Bound states of a waveguide link with two leads

· · · · ↑ · ·
· · · A B · ·
· C · · D E ·
F G H I J · ·
K L · · M N O
· · · · P · ↓

The lettered columns are 5, 5, 3, 4, 4, 4 and 4 wide, and the rows, from the top, 3, 4, 5, 3 and 3 high. Each arrow continues its row or column to infinity. With hard walls, bound the eigenvalues λₙ of −∇² below the continuum.

Bounds are rounded outwards (lower ones down, upper ones up). Gaps and binding energies come from the printed numbers.

The leads are 4 wide, so the continuum's edge is π²/16 = 0.6168503. Cutting off the leads and separating these pieces, with Neumann conditions on all sides that aren't entirely wall, can only lower any level that lies below the edge:

piece | size | hard on | levels/π²
A | 4×3 | left, bottom, top | too high: (1/8)² + (1/3)² = 73/576
BDJMP | 4×18 | bottom | 0 + (1/36)² = 1/1296; 0 + (1/12)² = 1/144; 0 + (5/36)² = 25/1296; 0 + (7/36)² = 49/1296; too high: 0 + (1/4)² = 1/16
CGL | 5×12 | bottom, top | 0 + (1/12)² = 1/144; 0 + (1/6)² = 1/36; (1/5)² + (1/12)² = 169/3600; too high: 0 + (1/4)² = 1/16
E | 4×4 | right, bottom, top | too high: (1/8)² + (1/4)² = 5/64
FK | 5×8 | left, bottom, top | (1/10)² + (1/8)² = 41/1600; too high: (1/10)² + (1/4)² = 29/400
HI | 7×5 | bottom, top | 0 + (1/5)² = 1/25; (1/7)² + (1/5)² = 74/1225; too high: (2/7)² + (1/5)² = 149/1225
N | 4×3 | bottom, top | too high: 0 + (1/3)² = 1/9
O | 4×3 | right, top | (1/8)² + (1/6)² = 25/576; too high: (3/8)² + (1/6)² = 97/576

With eleven values below 1/16, at most eleven levels lie there. Hard walls around FGKL (10×8, with 41/1600 and 89/1600) and HIJ (11×5, with 146/3025) prove at least three.

Cut each lead off. A hard wall at the cut raises the levels. A Robin wall with the coefficient κ = √(t − ε), where t is that lead's threshold, can only lower any level that lies below the energy ε. With ε at the edge, finite elements (Lehmann–Goerisch from below, Ritz from above) bracket the count:

lead kept, in widths | Robin levels ≥ | hard levels ≤ | count | time
0 | 0.2086, 0.3752, 0.4083, 0.4700, 0.5560, 0.5888, 0.6302 | 0.2087, 0.3763, 0.4101, 0.5170, 0.5639, 0.5897, 0.6739 | 6 | 0.6 s
1/2 | 0.2086, 0.3757, 0.4093, 0.4915, 0.5579, 0.5890, 0.6310 | 0.2087, 0.3760, 0.4096, 0.5025, 0.5607, 0.5894, 0.6649 | 6 | 0.9 s
3/2 | 0.2086, 0.3758, 0.4094, 0.4965, 0.5589, 0.5891, 0.6259 | 0.2087, 0.3759, 0.4095, 0.4974, 0.5594, 0.5893, 0.6476 | 6 | 1.0 s

Putting ε at each level gives the lower bounds below, and trial tails that decay at the rate κ give the upper ones. Binding is the edge minus the upper bound.

n | κ | lower | upper | binding/edge | gap/binding
1 | 0.6388 | 0.208673 | 0.208676 | 66.2% | 0.00073%
2 | 0.4908 | 0.375852 | 0.375871 | 39.1% | 0.0079%
3 | 0.4553 | 0.409448 | 0.409456 | 33.6% | 0.0039%
4 | 0.3462 | 0.496941 | 0.496965 | 19.4% | 0.020%
5 | 0.2401 | 0.559163 | 0.559168 | 9.35% | 0.0087%
6 | 0.1662 | 0.589191 | 0.589196 | 4.48% | 0.018%

So exactly six levels lie below the edge. The maps give the trial probabilities in percent (uncertified), with the sign of ψ, or ± where both signs matter.

n = 1, with under 1% in the leads:
 ·  ·  · <1 <1  ·  ·
 ·  3  ·  · <1 <1  ·
23 54  3 <1 <1  ·  ·
 7 10  ·  · <1 <1 <1
 ·  ·  ·  · <1  ·  ·

n = 2, with under 1% in the leads:
  ·   ·   ·  <1  +1   ·   ·
  ·  +1   ·   ·  +6  +1   ·
 −8  ±7 +11 +27 +31   ·   ·
 −3  ±1   ·   ·  +3  <1  <1
  ·   ·   ·   ·  <1   ·   ·

n = 3, with under 1% in the leads:
  ·   ·   ·  <1  −1   ·   ·
  ·  +5   ·   ·  −6  −1   ·
−21 +24  +7  −5 −17   ·   ·
−10  ±1   ·   ·  −2  <1  <1
  ·   ·   ·   ·  <1   ·   ·

n = 4, with 5% in the leads:
  ·   ·   ·  +1 +21   ·   ·
  ·  +1   ·   · +42  +8   ·
 −1  +2  −3 −10  ±4   ·   ·
 −1  <1   ·   ·  −1  <1  <1
  ·   ·   ·   ·  <1   ·   ·

n = 5, with 2% in the leads:
  ·   ·   ·  <1  +3   ·   ·
  · −13   ·   ·  +2  <1   ·
 ±2 ±14 +21 +14 −11   ·   ·
 +2  +2   ·   · −11  −1  <1
  ·   ·   ·   ·  −2   ·   ·

n = 6, with under 1% in the leads:
  ·   ·   ·  <1  <1   ·   ·
  · −12   ·   ·  <1  <1   ·
−21 ±25  −3  −5  +2   ·   ·
 ±3 +24   ·   ·  +4  <1  <1
  ·   ·   ·   ·  +1   ·   ·